Raising a lower bound for paired electrons, a few operators at a time: 6 electrons in 6 orbitals of diazomethane

Diazomethane (CH₂N₂, SMILES C=[N+]=[N-], with its heavy atoms numbered from the left). Bond lengths in Å: C–N2 1.25; N2–N3 1.13; C–H4 1.07. We keep 6 electrons in 6 localized RHF/6-31G* orbitals, and freeze the other 16. Filled in the mean field: 1 = σ(N2–N3), 2 = σ(C–H4), 3 = π(C–N2). Empty: 4 = π*(C–N2–N3), 5 = σ*(C–H4), 6 = σ*(N2–N3).

We keep only the states in which every orbital is empty or holds a pair (seniority zero), so that each orbital is a pseudospin. Let b_p remove the pair from orbital p, and n_p = b_p†b_p. Operators on different orbitals commute, b_p b_p = 0 and b_p b_p† = 1 − n_p. Then H = Σ ε_p n_p + Σ_(p<q) [V_pq n_p n_q + K_pq (b_p†b_q + b_q†b_p)], where ε is the energy of a pair, V the repulsion of two pairs and K the exchange integral. It is defined by these rounded values, in millihartree, and any others are zero.
ε1 = −6205, ε2 = −4671, ε3 = −4593, ε4 = −3961, ε5 = −2846, ε6 = −2490
V12 = 960, V13 = 1559, V14 = 2073, V15 = 957, V16 = 2960, V23 = 1583, V24 = 1349, V25 = 2275, V26 = 943, V34 = 1580, V35 = 1579, V36 = 1520, V45 = 1344, V46 = 2050, V56 = 941
K12 = 1, K13 = 16, K14 = 27, K15 = 2, K16 = 174, K23 = 24, K24 = 18, K25 = 155, K26 = 1, K34 = 122, K35 = 15, K36 = 12, K45 = 12, K46 = 38, K56 = 1

E₀ is the lowest energy of this H for 3 pairs. Leaving out states can only raise the energy, so a lower bound for this H is not one for the whole active space. ⟨H⟩ is linear in the moments, the expectation values of normal-ordered products. As H is real, we can take the state to be real, so that a product and its adjoint have the same moment. Minimizing ⟨H⟩ over all values of the moments that meet a chosen set of necessary conditions is a semidefinite program, and gives a lower bound (the moment or sum-of-squares hierarchy, or bootstrap).

The conditions that we impose are:
- Products of occupations have the moments of some probability distribution over determinants with 3 pairs. Any other moment has the box bounds ±0.5.
- The square O†O has ⟨O†O⟩ ≥ 0 for every real combination O of the operators in a chosen basis, so that their moment matrix ⟨A†B⟩ is positive semidefinite. The basis can hold products of b, b† and n on up to two orbitals. The matrix has a block for each change in the number of pairs: b (with nb), b† (with nb†), b†b (with 1, n and nn), bb and b†b†. A moment enters the program when it first appears in H or in a condition, so a larger basis can bring new unknowns. So we test a candidate on the known part of its matrix, leaving out the operators whose products with it are new moments.

This H is small enough to diagonalize, so we do that first. To make a trial state, we take the main kets of the exact lowest state, and optimize and round their amplitudes. This trial state, which we don't normalize, gives an upper bound. Its kets list the orbitals that hold a pair.
ψ = 100|1 2 3⟩ − 13|1 2 4⟩ − 8|1 3 5⟩ − 5|2 3 6⟩ − |2 3 4⟩ + |1 4 5⟩
Its energy is U ≈ −11404.276, and its correlation energy, counted from its first ket, is 37. The orbitals hold 1.99, 1.99, 1.97, 0.03, 0.01 and 0.00 electrons, each rounded separately. By the gap we mean U minus the lower bound, and by a gain or loss a rise or fall of the lower bound. We also use E₀ to judge our progress and decide when to stop.

We start with an empty basis. The bound is then −11985.

At each step we look for single operators or small groups that would rule out the current minimizer, and shortlist them, mainly by cheap estimates that use ψ. We try each candidate by solving again, and keep the one that raises the bound most per operator. Those that we show or work through are picked afterwards: the winner, and a sample that favours large gains and violations. Choices are made before rounding, and ties or very near ties are broken arbitrarily. Gains, losses and computed bounds follow from the rounded gaps, so a very small gain or loss shows as zero. Moments, matrix entries, weights and other diagnostics are each rounded from unrounded values, so they can disagree in the last digits, or show as zero when small. Numbers are computed in floating point unless they are called proved. Proved bounds are rounded outwards, and the windows between them come from the printed numbers, as do percentages. By the minimizer we mean the optimal moments, taken near their analytic centre if they aren't unique.

In tables, O combines the new operators, and perhaps some already in the basis, so that its square has a negative average at the minimizer.

Steps 1 to 7, showing only what we keep:
step | gap | add | O | ⟨O†O⟩ | in ψ | gain
1 | 581 | n1, b1†b6 | b1†b6 + 0.4 n1 | −0.24 | 0.12 | 166
2 | 415 | n2, b2†b5 | b2†b5 + 0.4 n2 | −0.24 | 0.10 | 142
3 | 273.1 | b3, b4 | b4 + 0.4 b3 | −0.24 | 0.072 | 106.0
4 | 167.1 | b6 | b4 + b6 | −1.0 | 0.02 | 49.3
5 | 117.8 | b1 | b4 + 0.4 b1 | −0.22 | 0.17 | 30.8
6 | 87.0 | b5 | b5 + b6 | −1.0 | 0.01 | 27.8
7 | 59.2 | b2 | b4 + b6 + 0.7 b2 | −0.90 | 0.51 | 25.0

The dual solution is a certificate: it writes ⟨H⟩ as the bound plus nonnegative terms, such as weighted squares. A term's slack is its value in ψ, so the slacks add up to the gap and show where the bound, or ψ, falls short. In a tight certificate, an operator's square can therefore have a large weight only if the operator nearly annihilates ψ. A certificate's split into squares isn't unique, so squares that we quote in different places can come from different splits.

Step 8. The gap is 34.2. We try 25 candidates, and show 6.
The off-diagonal moments that lower the minimizer's energy most, relative to ψ, are ⟨b2†b3⟩ = −0.5 (0.00 in ψ; coefficient 48 in ⟨H⟩, counting every term with this moment) and ⟨b1†b3⟩ = −0.5 (0.00 in ψ; coefficient 32 in ⟨H⟩).
add | O | ⟨O†O⟩ | in ψ | gain
b1†b2 | b1†b2 + 0.8 n1 − 0.6 n2 | −0.74 | 0.047 | 0.3
b2†b1 | b2†b1 + 0.8 n2 − 0.6 n1 | −0.73 | 0.050 | 0.3
b2†b3 | b2†b3 + 0.4 n2 | −0.24 | 0.17 | 16.9
n2b3 | b3 − 0.9 n2b3 + 0.4 b2 | −0.23 | 0.17 | 17.2
n3b2 | b2 − 0.9 n3b2 + 0.5 b3 | −0.24 | 0.27 | 15.4
n2b3†, n3b2† | n2b3† + n3b2† | −1.0 | 0.02 | 20.1
We keep n2b3. To see why n2b3 and b3 go together, note that n2b3|1 2 3⟩ = b3|1 2 3⟩. So this ket of ψ is annihilated by n2b3 − b3. Its square averages to 0.006 in ψ, against 1.0 for n2b3 alone. The new certificate has n2b3 in the square of b3 − 0.99 n2b3 + 0.1 b2 + …, with weight 213.

Step 9. The gap is 17.03. We try 31 candidates, and show 9.
Terms with most slack, taking at most one from each block: 18(0.5 + ⟨b1†b3⟩) has 8.9; the square of b3 − 0.91 n2b3 + 0.81 b5 + 0.61 b4 + … with weight 212 has 3.9.
(a) The minimizer has ⟨n2b1†b3⟩ = −0.5 (0.00 in ψ; coefficient 0 in ⟨H⟩), ⟨n2⟩ = 0.99, ⟨n3⟩ = 0.99 and ⟨n1n3⟩ = 0.98. For O = b1†b3 + 0.4 n2,
⟨O†O⟩ = [⟨n3⟩ − ⟨n1n3⟩] + 0.16⟨n2⟩ + 0.8⟨n2b1†b3⟩ = 0.01 + 0.16 − 0.40 = −0.23, against 0.16 in ψ.
Adding b1†b3 would bring in the new moments ⟨n1b3†b6⟩ and ⟨b1†b5†b2b3⟩, and constrain ⟨b1†b3⟩ and ⟨n2b1†b3⟩, whose box-bound terms have slack 8.9 + 3.2 = 12.1. It gains 10.92.
(b) The minimizer has ⟨n1n2⟩ = 0.99 and ⟨n2n3⟩ = 0.98. For O = b1†b2 + b3†b2,
⟨O†O⟩ = [⟨n2⟩ − ⟨n1n2⟩] + [⟨n2⟩ − ⟨n2n3⟩] + 2⟨n2b1†b3⟩ = 0.00 + 0.01 − 1.00 = −0.99, against 0.02 in ψ.
Adding b1†b2 and b3†b2 would bring in the new moments ⟨n1b2†b3⟩, ⟨n1b2†b6⟩ and ⟨b1†b2†b3b6⟩, and constrain ⟨n2b1†b3⟩, whose box-bound term has slack 3.2. They gain 11.34, and separately they gain 0.03 and 0.00.
(c) The minimizer has ⟨b1†b3⟩ = −0.5 (0.00 in ψ; coefficient 32 in ⟨H⟩) and ⟨n1⟩ = 1.00. For O = b3 − 0.9 n1b3 + 0.4 b1,
⟨O†O⟩ = ⟨n3⟩ + 0.81⟨n1n3⟩ + 0.16⟨n1⟩ − 1.8⟨n1n3⟩ + 0.8⟨b1†b3⟩ = 0.99 + 0.79 + 0.16 − 1.76 − 0.40 = −0.22, against 0.17 in ψ.
Adding n1b3 would bring in 4 new moments. It gains 10.78.
Gains from other candidates: b1†b2 → 0.03; b2†b1 → 0.03; b3†b1 → 10.52; n3b1 → 8.87; b1† and n1b3† → 11.68; n1b3† and n3b1† → 11.68.
We keep b1†b3.

If a square averages to −v at the minimizer, forcing it up to zero should raise the bound by about kv²/2, where k is its stiffness. A new operator often gains more than that, since it allows other squares too. One extra solve gives the stiffness of every square: 1/k = gᵀ(∇²Φ)⁻¹g, where g is the gradient of that average with respect to the independent moments, and Φ = −μ Σ log det is the interior-point solver's barrier, summed over the blocks and scalar inequalities, at the central path's point with μ = gap/200. These estimates can be a poor guide, so we leave them out at steps where box bounds account for much of the gap, and out of a step's table, or its set of worked examples, if that has an estimate far above the gap.

Step 10. The gap is 6.11. We try 32 candidates, and show 10.
Slack in each block or other part of the certificate, leaving out any that rounds to zero: determinants 0.1, b†b 1.3, b 4.7.
(a) The minimizer has ⟨b2†b3⟩ = −0.09 (0.00 in ψ; coefficient 48 in ⟨H⟩), ⟨n2⟩ = 0.99, ⟨n3⟩ = 0.98 and ⟨n2n3⟩ = 0.97. For O = n2b3† + n3b2†,
⟨O†O⟩ = [⟨n2⟩ − ⟨n2n3⟩] + [⟨n3⟩ − ⟨n2n3⟩] + 2⟨b2†b3⟩ = 0.020 + 0.010 − 0.180 = −0.150, against 0.023 in ψ.
Adding n2b3† and n3b2† would give the enlarged matrix the lowest eigenvalue −0.080, whose eigenvector's square has stiffness 3300, which suggests a gain of 11, except that a gain can't exceed the gap. They gain 2.91.
(b) The minimizer has ⟨n2n3⟩ = 0.974. For O = b2 + b3 − n2b3 − 0.9 n3b2,
⟨O†O⟩ = ⟨n2⟩ + ⟨n3⟩ + 1.81⟨n2n3⟩ + 2⟨b2†b3⟩ − 3.8⟨n2n3⟩ = 0.990 + 0.980 + 1.763 − 0.180 − 3.701 = −0.148, against 0.032 in ψ.
Adding n3b2 would bring in 4 new moments, and give eigenvalue −0.041 and stiffness 12000, so we expect 10, except that a gain can't exceed the gap. It gains 2.91.
(c) The minimizer has ⟨b1†b2⟩ = −0.154 (0.00 in ψ; coefficient 2 in ⟨H⟩), ⟨n1⟩ = 0.997 and ⟨n1n2⟩ = 0.989. For O = b2†b1 + 0.2 n2,
⟨O†O⟩ = [⟨n1⟩ − ⟨n1n2⟩] + 0.04⟨n2⟩ + 0.4⟨b1†b2⟩ = 0.0080 + 0.0396 − 0.0616 = −0.0140, against 0.046 in ψ.
Adding b2†b1 would bring in the new moment ⟨n2b1†b5⟩, and give eigenvalue −0.10 and stiffness 7.7, so we expect 0.04. It gains 0.04. The new minimizer satisfies this square mainly by moving ⟨b1†b2⟩ from −0.15 to −0.01.
Gains from other candidates: the constant and b3†b2 → 2.91; b1†b2 → 0.04; b3†b1 → 0.82; n3 → 1.01; n1b2 → 0.02; n3b5 → 1.54; b3† and n3b2† → 2.91.
We keep n3b2. Note that n3b2|1 2 3⟩ = b2|1 2 3⟩. So this ket of ψ is annihilated by n3b2 − b2. Its square averages to 0.016 in ψ, against 1.0 for n3b2 alone. The new certificate has n3b2 in the square of b3 − n2b3 + 0.64 b2 − 0.64 n3b2, with weight 32.

Step 11. The gap is 3.20. We try 32 candidates, and show 9.
Slack by part: box bounds 0.32, determinants 0.15, b†b 1.27, b 1.46.
Terms with most slack: the square of b1†b3 + 0.06 b1†b6 + 0.05 n1 with weight 239 has 1.2; the square of b4 + 0.55 b5 + 0.39 b6 + 0.17 b3 + … with weight 754 has 0.8; 0.61(0.5 + ⟨b1†b2⟩) has 0.31.
Off the diagonal, the energy is lowered most by ⟨b2†b5⟩ = −0.085 (−0.079 in ψ; coefficient 310 in ⟨H⟩), ⟨b1†b3⟩ = −0.05 (0.00 in ψ; coefficient 32 in ⟨H⟩), ⟨b1†b2⟩ = −0.5 (0.00 in ψ; coefficient 2 in ⟨H⟩) and ⟨b2†b3⟩ = −0.011 (0.000 in ψ; coefficient 48 in ⟨H⟩).
The minimizer has ⟨b1†b2⟩ = −0.5 (0.00 in ψ; coefficient 2 in ⟨H⟩), ⟨n1⟩ = 1.00, ⟨n2⟩ = 0.99 and ⟨n1n2⟩ = 0.99. For O = b1†b2 + 0.8 n1 − 0.5 n2,
⟨O†O⟩ = [⟨n2⟩ − ⟨n1n2⟩] + 0.64⟨n1⟩ + 0.25⟨n2⟩ + 1.6⟨b1†b2⟩ − 0.8⟨n1n2⟩ = 0.00 + 0.64 + 0.25 − 0.80 − 0.79 = −0.70, against 0.10 in ψ.
Adding b1†b2 would bring in the new moments ⟨n1b2†b3⟩ and ⟨n1b2†b6⟩, and give eigenvalue −0.38 and stiffness 19, so we expect 1.4. It gains 0.31.
Other candidates:
add | lowest eigenvector of the enlarged matrix | eigenvalue −v | eigenvector's square in ψ | k | kv²/2 | gain
b2†b3 | 0.7 b1†b3 + 0.7 b2†b3 + 0.03 n2 + … | −0.50 | 0.005 | 12 | 1.5 | 0.30
b3†b1 | 0.6 b3†b1 + 0.5 n2 − 0.5 n1 + 0.03 b1†b3 + … | −0.025 | 0.011 | 8000 | 2.5 | 0.83
n1n3 | 0.8 b1†b3 − 0.5 n1n3 + 0.3 n1 + 0.2 n2 | −0.034 | 0.0083 | 8000 | 4.6 | 1.01
n1b2 | 0.7 n1b2 − 0.4 b2 − 0.4 n3b2 − 0.4 b1 + … | −0.16 | 0.15 | 35 | 0.45 | 0.28
n2b1 | 0.7 b1 − 0.6 n2b1 + 0.2 n3b2 + 0.2 b2 + … | −0.12 | 0.13 | 51 | 0.37 | 0.26
b1†, n1b3† | 0.8 b1† + 0.7 n1b3† | −0.041 | 0.010 | 5400 | 4.5 | 1.01
b1†, n1b3†, n3b1† | 0.7 n1b3† + 0.5 b1† + 0.5 n3b1† | −0.060 | 0.012 | 2800 | 5.0 | 1.01
n1b3†, n3b1† | 0.8 n3b1† + 0.7 n1b3† | −0.041 | 0.010 | 5500 | 4.6 | 1.01
We keep n1n3. Note that n1n3|1 2 3⟩ = n1|1 2 3⟩. So this ket of ψ is annihilated by n1n3 − n1. Its square averages to 0.017 in ψ, against 1.0 for n1n3 alone. The new certificate has n1n3 in the square of b1†b3 + 0.35 n1 − 0.35 n1n3, with weight 34.

Step 12. The gap is 2.186. We try 31 candidates, and show 7.
Terms with most slack: the square of b4 + 0.56 b5 + 0.17 b3 + 0.14 b6 + … with weight 772 has 0.8; 0.63(0.5 + ⟨b1†b2⟩) has 0.32.
Off the diagonal, the energy is lowered most by ⟨b2†b5⟩ = −0.085 (−0.079 in ψ; coefficient 310 in ⟨H⟩), ⟨b1†b2⟩ = −0.5 (0.00 in ψ; coefficient 2 in ⟨H⟩), ⟨b3†b4⟩ = −0.1309 (−0.1275 in ψ; coefficient 244 in ⟨H⟩) and ⟨b2†b3⟩ = −0.011 (0.000 in ψ; coefficient 48 in ⟨H⟩).
The minimizer has ⟨n3b1†b2⟩ = −0.5 (0.00 in ψ; coefficient 0 in ⟨H⟩), ⟨n1⟩ = 1.00, ⟨n1n2⟩ = 0.99 and ⟨n2n3⟩ = 0.97. For O = b1 − 0.9 n2b1 + 0.5 n3b2,
⟨O†O⟩ = ⟨n1⟩ + 0.81⟨n1n2⟩ + 0.25⟨n2n3⟩ − 1.8⟨n1n2⟩ + ⟨n3b1†b2⟩ = 1.00 + 0.80 + 0.24 − 1.78 − 0.50 = −0.24, against 0.26 in ψ.
Adding n2b1 would bring in the new moments ⟨n2b1†b4⟩ and ⟨n2b1†b5⟩, and give eigenvalue −0.12 and stiffness 73, so we expect 0.53. It gains 0.261.
Other candidates:
add | eigenvector | −v | in ψ | k | kv²/2 | gain
b1†b2 | 0.7 b1†b2 − 0.5 n2 + 0.3 n1 + 0.3 n1n3 + … | −0.46 | 0.052 | 18 | 1.9 | 0.312
b2†b3 | 0.7 b1†b3 + 0.7 b2†b3 + … | −0.50 | 0.004 | 16 | 2.0 | 0.308
n1b2 | 0.7 n1b2 − 0.4 b2 − 0.4 n3b2 − 0.4 b1 + … | −0.16 | 0.15 | 50 | 0.64 | 0.285
n1b2, n2b1, n3b1 | 0.5 n1b2 + 0.5 n2b1 − 0.4 b2 − 0.4 b1 + … | −0.41 | 0.093 | 17 | 1.4 | 0.312
b2†, n2b1† | 0.7 n2b1† + 0.7 b2† | −0.50 | 0.004 | 18 | 2.3 | 0.312
n2b1†, n3b2† | 0.7 n2b1† + 0.7 n3b2† | −0.50 | 0.004 | 16 | 2.0 | 0.305
We keep b1†b2.

Step 13. The gap is 1.874. We try 31 candidates, and show 9.
add | eigenvector | −v | in ψ | k | kv²/2 | gain
1, b3†b2, b4†b2 | 0.7 b3†b2 − 0.5 n2 + 0.1 b4†b2 + 0.5 + … | −0.0075 | 0.0015 | 95000 | 2.7 | 0.447
b2†b3 | 0.7 b1†b3 + 0.6 b2†b3 − 0.4 n1n3 + 0.3 n1 + … | −0.0057 | 0.0065 | 900 | 0.015 | 0.006
b3†b2 | 0.7 b1†b2 − 0.4 n2 + 0.4 b3†b2 + 0.4 n1 + … | −0.0047 | 0.0069 | 2800 | 0.031 | 0.005
b6†b3 | 0.9 b1†b3 − 0.3 n1n3 + 0.2 n1 + 0.04 b6†b3 + … | −0.0019 | 0.0020 | 190000 | 0.34 | 0.134
n3b4 | n3b4 + 0.3 b4 + 0.03 b3 + … | −0.00043 | 0.00066 | 630000 | 0.058 | 0.149
n4b2 | 0.5 n3b2 − 0.5 b2 + 0.5 n4b2 + 0.5 b4 + … | −0.00039 | 0.00016 | 380000 | 0.029 | 0.037
n5b3 | 0.7 b5 + 0.4 n2b3 − 0.4 b3 + 0.4 n5b3 + … | −0.00049 | 0.000094 | 1700000 | 0.20 | 0.218
b2†, b3†, n3b4† | 0.8 b3† + 0.6 b2† + 0.1 n3b4† | −0.010 | 0.0027 | 39000 | 2.0 | 0.443
b3†, n3b2†, n3b4† | 0.8 b3† + 0.6 n3b2† + 0.1 n3b4† | −0.010 | 0.0027 | 44000 | 2.2 | 0.449
We keep n5b3. The new certificate has n5b3 in the square of n2b3 − b3 + n5b3 + 0.26 b5 + …, with weight 875.

Step 14. The gap is 1.656. We try 30 candidates, and show 11.
Slack by part: determinants 0.17, b†b 0.24, b 1.25.
(a) The minimizer has ⟨n5b2†b3⟩ = −0.011 (0.000 in ψ; coefficient 0 in ⟨H⟩), ⟨n5⟩ = 0.007, ⟨n2n5⟩ = 0 and ⟨n3n5⟩ = 0.007. For O = b3†b5 + 0.7 b2†b5,
⟨O†O⟩ = [⟨n5⟩ − ⟨n3n5⟩] + 0.49[⟨n5⟩ − ⟨n2n5⟩] + 1.4⟨n5b2†b3⟩ = 0.0000 + 0.0034 − 0.0154 = −0.0120, against 0.0032 in ψ.
Adding b3†b5 would bring in the new moments ⟨n1b3†b5⟩ and ⟨b1†b5†b3b6⟩, and give eigenvalue −0.012 and stiffness 7200, so we expect 0.52. It gains 0.242.
(b) The minimizer has ⟨n3⟩ = 0.982, ⟨n2n3⟩ = 0.975, ⟨n2b3†b5⟩ = −0.01 and ⟨n3b2†b5⟩ = −0.08. For O = b2†b3 + n2n5 + 0.1 b5†b3,
⟨O†O⟩ = [⟨n3⟩ − ⟨n2n3⟩] + ⟨n2n5⟩ + 0.01[⟨n3⟩ − ⟨n3n5⟩] + 2⟨n5b2†b3⟩ + 0.2⟨n3b2†b5⟩ + 0.2⟨n2b3†b5⟩ = 0.007 + 0.000 + 0.010 − 0.022 − 0.016 − 0.002 = −0.023, against 0.0004 in ψ.
Adding b2†b3, b5†b3 and n2n5 would bring in 7 new moments, and give eigenvalue −0.013 and stiffness 5900, so we expect 0.50. They gain 0.273, and separately they gain 0.005, 0.000 and 0.000.
Gains from other candidates: the constant → 0.000; b2†b1 → 0.000; b2†b3 → 0.005; b2†b4 → 0.009; n3 → 0.000; n1b5 → 0.000; n5b2 → 0.220; n3b2†, n3b5† and n5b3† → 0.268; b2b3, b2b5 and b3b5 → 0.271.
We keep b3†b5.

Step 15. The gap is 1.414. We try 30 candidates, and show 12.
(a) The minimizer has ⟨n3b2†b4⟩ = −0.018 (0.000 in ψ; coefficient 0 in ⟨H⟩), ⟨n2n3⟩ = 0.98 and ⟨n3n4⟩ = 0.00001. For O = b3b4 + 0.02 b2b3,
⟨O†O⟩ = ⟨n3n4⟩ + 0.0004⟨n2n3⟩ + 0.04⟨n3b2†b4⟩ = 0.00001 + 0.00039 − 0.00072 = −0.00032, against 0.00049 in ψ.
Adding b2b3 and b3b4 would give eigenvalue −0.00033 and stiffness 1300000, so we expect 0.071. They gain 0.114.
(b) The minimizer has ⟨b1†b3⟩ = −0.0064 (0.001 in ψ; coefficient 32 in ⟨H⟩), ⟨n1⟩ = 0.998, ⟨n3⟩ = 0.9819, ⟨n1n3⟩ = 0.9796, ⟨n3n6⟩ = 0.00, ⟨n1b3†b6⟩ = −0.002 and ⟨n3b1†b6⟩ = −0.047. For O = b1†b3 + 0.3 n1 − 0.3 n1n3 + 0.05 b6†b3,
⟨O†O⟩ = [⟨n3⟩ − ⟨n1n3⟩] + 0.09⟨n1⟩ + 0.09⟨n1n3⟩ + 0.0025[⟨n3⟩ − ⟨n3n6⟩] + 0.6⟨b1†b3⟩ + 0.1⟨n3b1†b6⟩ − 0.18⟨n1n3⟩ + 0.03⟨n1b3†b6⟩ = 0.1827 (diagonal) − 0.1849 (cross terms) = −0.0022, against 0.0024 in ψ.
Adding b6†b3 would bring in the new moments ⟨b1†b3†b2b6⟩ and ⟨b2†b3†b5b6⟩, and give eigenvalue −0.0019 and stiffness 250000, so we expect 0.45. It gains 0.132.
Gains from other candidates: b1†b4 → 0.037; b1†b5 → 0.002; b2†b1 → 0.000; b2†b3 → 0.002; b2†b3 and b5†b3 → 0.030; n2b4 → 0.019; n3b4 → 0.114; n3b5 → 0.027; b1†, b4† and n2b3† → 0.127; n3b2† and n3b5† → 0.027.
We keep b6†b3. Note that b1†b3|2 3 6⟩ = b6†b3|1 2 3⟩. These kets have amplitudes −5 and 100 in ψ, so they cancel in b1†b3 + 0.05 b6†b3. Its square averages to 0.00011 in ψ, against 0.0025 for b1†b3 alone. The new certificate has b6†b3 in the square of b1†b3 + 0.06 n1 − 0.06 n1n3 + 0.05 b6†b3 + …, with weight 194.

Step 16. The gap is 1.282. We try 31 candidates, and show 8.
Terms with most slack: the square of b4 + 0.39 b5 + 0.15 b3 + 0.07 b6 + … with weight 856 has 0.69; 1541⟨n2n3n4⟩ has 0.15.
add | eigenvector | −v | in ψ | k | kv²/2 | gain
b1†b4 | b1†b4 + 0.03 n1 | −0.00072 | 0.00030 | 600000 | 0.16 | 0.246
b4†b1, n4 | 0.6 n4 − 0.6 n1 + 0.6 n1n3 + 0.016 b4†b1 | −0.00025 | 0.00011 | 4700000 | 0.15 | 0.227
b6†b1 | 0.8 b1†b2 − 0.5 n2 + 0.4 n1 − 0.023 b6†b1 + … | −0.00043 | 0.0030 | 1900 | <0.001 | 0.001
n1b4 | 0.7 b4 − 0.7 n1b4 + … | −0.00036 | 0.00015 | 2300000 | 0.15 | 0.246
n2b4 | 0.9 n2b4 + 0.5 b4 + 0.09 n2b3 + 0.09 b3 + … | −0.0095 | 0.00035 | 930 | 0.042 | 0.020
n3b4 | n3b4 + 0.3 b4 + … | −0.00041 | 0.00065 | 620000 | 0.052 | 0.114
n3b5 | 0.8 n3b5 + 0.5 b5 + 0.06 n3b2 + 0.05 b2 + … | −0.011 | 0.0001 | 940 | 0.057 | 0.027
b2b3, b3b4 | b3b4 + 0.018 b2b3 | −0.00032 | 0.00042 | 1300000 | 0.067 | 0.114
We keep b1†b4. The new certificate has b1†b4 in the square of b1†b4 + 0.015 n1, with weight 728, and its cross terms with b1†b4 supply 22 of the coefficient 54 of ⟨b1†b4⟩ in ⟨H⟩.

Step 17. The gap is 1.036. We try 29 candidates, and show 13.
(a) The minimizer has ⟨n3b2†b4⟩ = −0.018 (0.000 in ψ; coefficient 0 in ⟨H⟩), ⟨n1n3⟩ = 0.98, ⟨n2n3⟩ = 0.98, ⟨n3n4⟩ = 0.00014, ⟨n3b1†b2⟩ = 0.00 and ⟨n3b1†b4⟩ = −0.015. For O = b3b4 + 0.02 b1b3 + 0.02 b2b3,
⟨O†O⟩ = ⟨n3n4⟩ + 0.0004⟨n1n3⟩ + 0.0004⟨n2n3⟩ + 0.04⟨n3b1†b4⟩ + 0.04⟨n3b2†b4⟩ + 0.0008⟨n3b1†b2⟩ = 0.00014 + 0.00039 + 0.00039 − 0.00060 − 0.00072 + 0.00000 = −0.00040, against 0.00049 in ψ.
Adding b1b3, b2b3 and b3b4 would give eigenvalue −0.00042 and stiffness 1100000, so we expect 0.10. They gain 0.144.
(b) The minimizer has ⟨n1⟩ = 1.00. For O = n3b4 + 0.02 n3b2 + 0.01 b1,
⟨O†O⟩ = ⟨n3n4⟩ + 0.0004⟨n2n3⟩ + 0.0001⟨n1⟩ + 0.04⟨n3b2†b4⟩ + 0.02⟨n3b1†b4⟩ + 0.0004⟨n3b1†b2⟩ = 0.00014 + 0.00039 + 0.00010 − 0.00072 − 0.00030 + 0.00000 = −0.00039, against 0.00039 in ψ.
Adding n3b4 would bring in the new moments ⟨n3b4†b5⟩ and ⟨n3b4†b6⟩, and give eigenvalue −0.00067 and stiffness 440000, so we expect 0.10. It gains 0.154.
(c) The minimizer has ⟨n2n4⟩ = 0.0105 (0.017 in ψ) and ⟨n2b3†b4⟩ = −0.130. For O = n2b4 + 0.1 n2b3,
⟨O†O⟩ = ⟨n2n4⟩ + 0.01⟨n2n3⟩ + 0.2⟨n2b3†b4⟩ = 0.0105 + 0.0098 − 0.0260 = −0.0057, against 0.0010 in ψ.
Adding n2b4 would bring in the new moments ⟨n2b4†b5⟩, ⟨n2b4†b6⟩ and ⟨n2n5b3†b4⟩, and give eigenvalue −0.011 and stiffness 790, so we expect 0.048. It gains 0.013.
Gains from other candidates: b3†b2 and b4†b2 → 0.066; b4†b3 → 0.119; b4†b3 and n2n4 → 0.119; b6†b1 → 0.000; b6†b2 → 0.013; n1n2 → 0.000; n2b5 → 0.017; n2b6 → 0.019; n3b5 → 0.014; b1†b4† and b1†b6† → 0.173.
We keep n3b4. The new certificate has n3b4 in the square of b4 + 0.32 n3b4 + 0.13 b3 + …, with weight 922.

Step 18. The gap is 0.882. We try 30 candidates.
Terms with most slack: the square of b4 + 0.78 b5 + 0.59 b6 + 0.32 n3b4 + … with weight 644 has 0.36; the square of b1†b6 + 0.72 b1†b3 + 0.17 b1†b4 + 0.12 n1 + … with weight 219 has 0.12; 758⟨n2n3n4⟩ has 0.07.
As a check, we then solve for each operator not yet in block b†b, with these gains: the constant → 0.001; b1†b5 → 0.000; b2†b1 → 0.001; b2†b3 → 0.001; b2†b4 → 0.000; b2†b6 → 0.000; b3†b1 → 0.000; b3†b2 → 0.001; n3 → 0.001; b3†b4 → 0.001; b3†b6 → 0.001; b4†b1 → 0.000; b4†b2 → 0.001; b4†b3 → 0.147; n4 → 0.016; b4†b5 → 0.000; b4†b6 → 0.000; b5†b1 → 0.000; b5†b2 → 0.000; b5†b3 → 0.000; b5†b4 → 0.000; n5 → 0.000; b5†b6 → 0.000; b6†b1 → 0.001; b6†b2 → 0.065; b6†b4 → 0.000; b6†b5 → 0.038; n6 → 0.000; n1n2 → 0.001; n1n4 → 0.018; n1n5 → 0.000; n1n6 → 0.003; n2n3 → 0.000; n2n4 → 0.008; n2n5 → 0.000; n2n6 → 0.001; n3n4 → 0.000; n3n5 → 0.000; n3n6 → 0.000; n4n5 → 0.002; n4n6 → 0.000; n5n6 → 0.000.
The best of these is also the best of our candidates. We keep b4†b3.

With 21 operators added, the bound is −11405.011 and the gap is 0.735. We stop here, because little is left to gain in this way.

Gains from completing one block: b†b → 0.212; b → 0.104; b† → 0.212; bb → 0.086; b†b† → 0.097.
Putting every allowed operator into the basis would leave a gap of 0.523.

A cheaper search takes the candidate with the highest score per operator at each step, without trying the others. Let −v be the lowest eigenvalue that the candidate's block would have at the minimizer, and s the average in ψ of that eigenvector's square. From the same start, each score picks up to 13 operators, and stops sooner if it finds no candidate that fits. These are its picks, and the gap after each:
By the violation v: b4, b5 and b6 → 530; b1 → 338; b2 and b3 → 36.3; b1†, b2† and b3† → 4.00; b4† → 3.26; b5† → 2.967; b6† → 0.606; n3b2† → 0.606.
By the relative violation v/(v + s): n5 and b5†b6 → 580; b5†b4 → 568; b4†b6 → 530; b5†b2 → 388; b2†b6 → 387; b2†b4 → 369; b5†b3 → 354; b3†b6 → 342; b2†b3 → 341; b3†b4 → 232.9; n2n5 → 232.9; b2†b5 → 231.3.
By their product v²/(v + s): b4, b5 and b6 → 530; b1, b2 and b3 → 36.3; b1†, b2† and b3† → 4.00; b4† → 3.26; b5† → 2.967; b6† → 0.606; n4b1† → 0.606.
The search above left 3.20 after 13 operators.

The sum-of-squares certificate for the conditions that we chose, rounded to rational numbers and verified in exact arithmetic, proves E₀ ≥ −11405.011. These are some of its main squares:
weight | operator | slack
4815 | n3b4 − 0.43 b4 − 0.06 b3 + … | 0.23
1824 | b6 + 0.05 b1 + … | 0.13
1725 | b5 + 0.08 b2 + … | 0.15
721 | b1†b3 + 0.05 b6†b3 + … | 0.02
182 | n5b3 + 0.99 n2b3 − 0.99 b3 + 0.11 n3b2 + … | 0.04
16 | n1n3 − 0.9 n1 − 0.13 b4†b3 − 0.1 n2 + … | 0.002
Note that b4|1 2 4⟩ = b3|1 2 3⟩. These kets have amplitudes −13 and 100 in ψ, so they cancel in b4 + 0.13 b3. Its square averages to 0.00014 in ψ, against 0.017 for b4 alone.

With the trial state, we have proved −11405.011 ≤ E₀ ≤ −11404.275, a window of 0.736, or 2.0% of ψ's correlation energy. Our earlier diagonalization gave E₀ ≈ −11404.799, so the lower bound is off by 0.212 and the upper by 0.524.